Boundary terms in a cluster bound for the ionic Hubbard model on the stub chain at n = 7/9

Spin-½ electrons move on an infinite one-dimensional lattice with sites A, B and C in each cell. Each cell's bonds, with the far end's cell offset in brackets, are of two types:
  α (backbone): A–B, B–A(1), with t = 1
  β (stubs): A–C, with t = 0.7
Coordination numbers are 3 for A, 2 for B, and 1 for C.

  H = −Σ_bonds t T_ij + Σ_sites [U d_i + ε n_i],

with T_ij = Σ_σ (c†_iσ c_jσ + h.c.), n_i = n_i↑ + n_i↓ and d_i = n_i↑ n_i↓. Here U = 4; ε = −2 on A; ε = 2 on B and C. There are n = 7/9 electrons per site, or 7/3 per cell, and e is the ground-state energy per site.

Take the cluster A0 B0 A1 B1 C1 A2, with sites numbered 1 to 6 in that order. Sites are named by position, so B1 is site B of cell 1. Which equalities between the means of equivalent operators raise its lower bound on e most, once the weights of H's own terms are optimized?

Bounds are rounded outwards (lower ones down, upper ones up). Gaps and percentages come from the printed numbers.

Averaging a ground state over the lattice's symmetries keeps its energy and gives equivalent terms equal means. So if a cluster operator h has the same total coefficient, for each type of term, as one cell of H − μ Σ n_i, then 3e − (7/3)μ = ⟨h⟩, which is at least the lowest level λ of h over all sectors of particle number and Sᶻ. Each bound has its own best μ, and a cluster's means refer to a mixture of the lowest states of h with the right density. The cluster has the bonds α 12 23 34 46, β 35. Equal weights give
  h = −0.5(T_12 + T_23 + T_34 + T_46) − 0.7 T_35 + (4/3)(d_1 + d_3 + d_6) + 2(d_2 + d_4) + 4 d_5 − (2/3)(n_1 + n_3 + n_6) + (n_2 + n_4) + 2 n_5 − μ[(1/3)(n_1 + n_3 + n_6) + 0.5(n_2 + n_4) + n_5],
and e ≥ −0.73334 at μ ≈ 1.09. The largest sector has 400 states. Some of the means that should agree are (uncertified)
  d_1 0.567, d_3 0.518;
  n_1 1.555, n_3 1.479;
  T_12 1.435, T_23 0.759.
The optimized weights, at μ = 2.11, round to
  h = −0.19(T_12 + T_46)/2 − 1.81(T_23 + T_34)/2 − 0.7 T_35 + 0.16(d_1 + d_6)/2 + 3.84 d_3 + 4(d_2 + d_4)/2 + 4 d_5 − 0.07(n_1 + n_6)/2 − 4.04 n_3 − 0.11(n_2 + n_4)/2 − 0.11 n_5.
With 0, 1, 2, … electrons the lowest levels are about 0.00, −4.52, −6.55, −6.64, −6.702, −6.721, −6.720, −6.62, −6.41, −5.38, −3.31, −0.69, 3.34. The proved minimum gives e ≥ [−6.72113 + 2.11 × 7/3]/3 ≥ −0.59927. A separate certificate, not shown, has less rounded coefficients, and its own minimum over all particle numbers gives −0.59914.

Upper bounds come from trial states. Uncorrelated sites, filled at random so as to minimize just the on-site terms, have energy 2/9. A Hartree–Fock state in a tripled cell (local spins up to 0.41, a net spin of 0.06 per site, densities that differ by up to 0.62 on equivalent sites) gives e ≤ −0.49872. Matrix-product states of bond dimension 16, 40 and 100 give e ≤ −0.55923, −0.56052 and −0.56062. A gap is the distance from a lower bound to −0.56062, relative to the energy 2/9 + 0.56062 ≈ 0.78284 gained over the uncorrelated sites.

If operators F and G are equivalent in the lattice, a multiple of F − G may be added to h, and the best one forces ⟨F⟩ = ⟨G⟩. Below, operators are averaged over the permutations generated by (1 6)(2 4). We write S_i for the spin at i, P_ij = c†_i↑ c†_i↓ c_j↓ c_j↑ + h.c., X_ij = Σ_σ (c†_iσ c_jσ + h.c.) n_i,−σ, S_ij = ½ c†_i σ c_j + h.c. (σ being the Pauli matrices) and R_kij = c†_k↑ c†_k↓ (c_i↓ c_j↑ + c_j↓ c_i↑) + h.c. For the five types of operator whose means disagree most, among simple ones on up to three orbitals, imposing just the most violated relation gives
  X_23 − X_21, with mean 0.052: e ≥ −0.59691;
  X_12 − X_32, with mean 0.047: e ≥ −0.59783;
  P_23 − P_12, with mean 0.044: e ≥ −0.59691;
  n_1 S_2·S_3 − n_3 S_1·S_2, with mean 0.022: e ≥ −0.59839;
  S_2·S_3 − S_1·S_2, with mean 0.016: e ≥ −0.59850.
Each step below makes such trials and keeps the best, reoptimizing all coefficients. An arrow is a translation, and ~ another symmetry.
step | F | G | their sites | ⟨F⟩, ⟨G⟩ before | both after | lower bound | its rise as a share of the starting gap
1 | X_23 | X_21 | B0 A1 ~ B0 A0 | 0.182, 0.130 | 0.165 | −0.59691 | 5.8%
2 | R_312 | R_123 | A1 A0 B0 ~ A0 B0 A1 | 0.020, −0.002 | 0.013 | −0.59646 | 1.2%
3 | X_31 | X_13 | A1 A0 ~ A0 A1 | 0.002, −0.007 | −0.001 | −0.59633 | 0.3%
4 | X_32 | X_12 | A1 B0 ~ A0 B0 | 0.823, 0.812 | 0.822 | −0.59617 | 0.4%
5 | d_1 T_23 | d_3 T_12 | A0 B0 A1 ~ A1 A0 B0 | 0.486, 0.481 | 0.483 | −0.59612 | 0.1%
6 | n_2 n_3 | n_1 n_2 | B0 A1 ~ A0 B0 | 0.534, 0.531 | 0.534 | −0.59600 | 0.3%
7 | S_1·S_23 | S_3·S_12 | A0 B0 A1 ~ A1 A0 B0 | −0.028, −0.031 | −0.029 | −0.59597 | 0.1%

Optimizing the weights of H's terms imposes 3 relations and gives −0.59914. Whole families, with Y_ij = Σ_σ (c†_iσ c_jσ + h.c.)(n_i,−σ − n_j,−σ)², add to that:
family | more relations | lower bound | share of that gap closed
+ X_ij | 3 | −0.59686 | 5.9%
+ P_ij | 1 | −0.59691 | 5.8%
+ n_i d_j | 3 | −0.59704 | 5.5%
+ d_i d_j | 1 | −0.59799 | 3.0%
+ n_k S_i·S_j | 1 | −0.59839 | 1.9%
+ S_i·S_j | 1 | −0.59850 | 1.7%
+ d_k S_i·S_j | 1 | −0.59873 | 1.1%
+ d_k T_ij | 1 | −0.59902 | 0.3%
+ S_k·S_ij | 1 | −0.59902 | 0.3%
+ n_i n_j | 1 | −0.59903 | 0.3%
+ n_k T_ij | 1 | −0.59903 | 0.3%
+ the families on up to two orbitals together | 11 | −0.59674 | 6.2%
+ the families on up to three orbitals together | 17 | −0.59588 | 8.5%
The first eight families' largest mismatches at the optimized weights are X_23 0.182 against X_21 0.130; P_23 0.088 against P_12 0.044; n_2 d_3 0.119 against n_2 d_1 0.110; d_1 d_2 0.002 against d_2 d_3 0.001; n_1 S_2·S_3 −0.221 against n_3 S_1·S_2 −0.243; S_2·S_3 −0.159 against S_1·S_2 −0.175; d_1 S_2·S_3 −0.068 against d_3 S_1·S_2 −0.074; d_1 T_23 0.488 against d_3 T_12 0.479.
The families R_kij and Y_ij, with two relations in all, gain next to nothing alone and have no row. The last row took 0.4 s from a warm start, and the seven chosen relations reach 97% of its gain over their starting point.

The gap 0.03526 of the best bound splits among the terms of H by the difference of their uncertified means:
term | coefficient per site | mean in the bound | in the best trial state | part of the gap
d_i on A | 4/3 | 0.4424 | 0.4555 | 0.017
n_i on A | −2/3 | 1.4044 | 1.4198 | −0.010
d_i on B | 4/3 | 0.0186 | 0.0165 | −0.003
n_i on B | 2/3 | 0.4610 | 0.4368 | −0.016
d_i on C | 4/3 | 0.0048 | 0.0050 | 0.0003
n_i on C | 2/3 | 0.4679 | 0.4768 | 0.006
T_ij on α bonds | −2/3 | 1.0601 | 0.9841 | 0.051
T_ij on β bonds | −7/30 | 0.8280 | 0.8705 | −0.010

Result: −0.59588 ≤ e ≤ −0.56062, a gap of 4.5%. The lower bound comes from adding the families on up to three orbitals together, by a separate certificate that is not shown. The best mean-field energy found, −0.49872, is too high by 0.06190 to 0.09716.